Casimir bounds for Mn₁₁ as an 11-site fragment of the honeycomb lattice

All 11 sites are Mn³⁺ (s = 2). H = Σ J Sᵢ·Sⱼ over 10 bonds (model values, cm⁻¹):
J = 20 on 1–2, 2–3, 3–5, 4–5, 4–8, 5–9, 6–10, 7–8, 9–10, 9–11
Bound E₀, the lowest of its 4.9×10⁷ energies, by splitting H into solvable pieces.

Bounds are rounded outwards (lower ones down, upper ones up). Gaps, the slack and its shares come from the printed numbers.

If H is a sum of pieces, E₀ is at least the sum of their lowest eigenvalues. S(A) sums the spins on the sites A, so S(A)² = Σ s(s+1) + 2Σ Sᵢ·Sⱼ. Two such spins of sizes a and b, coupled to c (written a ⊗ b → c), have S(A)·S(B) = [c(c+1) − a(a+1) − b(b+1)]/2. Images are under (1 7)(2 8)(3 4).

Minimizing each bond, E₀ ≥ −10×20×2×(2 + 1) = −1200. That would need S₅·S(3,4,9) = −3×6 = −18, below its minimum −14.

A star is a site with some of its neighbours. A linear program shares the couplings among stars:
  20 S₅·S(3,4,9) ≥ −20×2×(6 + 1) = −280
  20 S₂·S(1,3) ≥ −20×2×(4 + 1) = −200; likewise S₈·S(4,7)
  20 S₁₀·S(6,9) ≥ −20×2×(4 + 1) = −200
  20 S₉·S₁₁ ≥ −20×2×(2 + 1) = −120
So E₀ ≥ −280 − 2×200 − 200 − 120 = −1000.

Any state's mean energy bounds E₀ from above. A collinear state with 2, 5, 8, 10, 11 down satisfies every bond and gives −10×80 = −800. In a coupled state Sᵢ acts as gᵢS(A) (projection theorem), with g = 1 at first. Joining A to B adds the energy K times the product S(A)·S(B), where K = Σ J gᵢgⱼ over the bonds between them:
  Align S(1,3) to 4: g = 1/2.
  Align S(4,7) to 4: g = 1/2.
  Align S(5,11) to 4: g = 1/2.
  S(1,3) with S₂, 4 ⊗ 2 → 2: product (6 − 20 − 6)/2 = −10, K = 2×20×(1/2) = 20, energy −200; g scales by (20 − 10)/6 = 5/3 and −2/3.
  S(4,7) with S₈, 4 ⊗ 2 → 2: product (6 − 20 − 6)/2 = −10, K = 2×20×(1/2) = 20, energy −200; g scales by (20 − 10)/6 = 5/3 and −2/3.
  S(4,7,8) with S₉, 2 ⊗ 2 → 4: product (20 − 6 − 6)/2 = 4, K = 0, energy 0; g scales by 1/2 and 1/2.
  S(1,2,3) with S(4,7,8,9), 2 ⊗ 4 → 6: product (42 − 6 − 20)/2 = 8, K = 0, energy 0; g scales by (6 + 8)/42 = 1/3 and 2/3.
  S(1,2,3,4,7,8,9) with S(5,11), 6 ⊗ 4 → 2: product (6 − 42 − 20)/2 = −28, K = 2×20×(5/18)×(1/2) + 2×20×(1/3)×(1/2) = 110/9, energy −3080/9; g scales by (42 − 28)/6 = 7/3 and −4/3.
  S(1…5,7,8,9,11) with S₆, 2 ⊗ 2 → 4: product (20 − 6 − 6)/2 = 4, K = 0, energy 0; g scales by 1/2 and 1/2.
  S(1…9,11) with S₁₀, 4 ⊗ 2 → 2: product (6 − 20 − 6)/2 = −10, K = 20×(1/2) + 20×(7/18) = 160/9, energy −1600/9.
So E₀ ≤ −2×200 − 3080/9 − 1600/9 = −920, with S = 2.

method | certified E₀ | relative gap to −949.85
10 bonds | ≥ −1200.00 | 26%
+ 13 stars | ≥ −1000.00 | 5.3%
+ mixtures of S(A)², S(B)², S(A)·S(B) on pairs, ≤ 6 connected sites, stars or bicliques (0.4 s) | ≥ −1000.00 | 5.3%
SDP, ⟨O†O⟩ ≥ 0 for O linear in the spins (34 moments, <0.1 s) | ≥ −1200.01 | 26%
SDP, O quadratic (860 moments, 0.8 s) | ≥ −953.07 | 0.34%
collinear | ≤ −800.00 | 16%
coupled | ≤ −920.00 | 3.1%
matrix-product state (80 multiplets kept, S = 2, 2 s) | ≤ −949.85 | 0

Uncertified ⟨Sᵢ·Sⱼ⟩, averaged over images, in the matrix-product state (coupled state in brackets): −5.18 (−5.00) on 1–2, −4.65 (−5.00) on 2–3, −4.54 (−3.89) on 3–5, −4.15 (−4.67) on 5–9, −5.32 (−5.00) on 6–10, −4.31 (−3.89) on 9–10, −4.97 (−4.67) on 9–11. The last split's slack, −949.85 + 1000 = 50.15, divides among its pieces by how far their means in that state (from unrounded correlations) exceed their minima:
piece | mean | minimum | share with images
20 S₉·S₁₁ | −99.3 | −120 | 41%
20 S₅·S(3,4,9) | −264.8 | −280 | 30%
20 S₁₀·S(6,9) | −192.6 | −200 | 15%
20 S₂·S(1,3) | −196.5 | −200 | 14%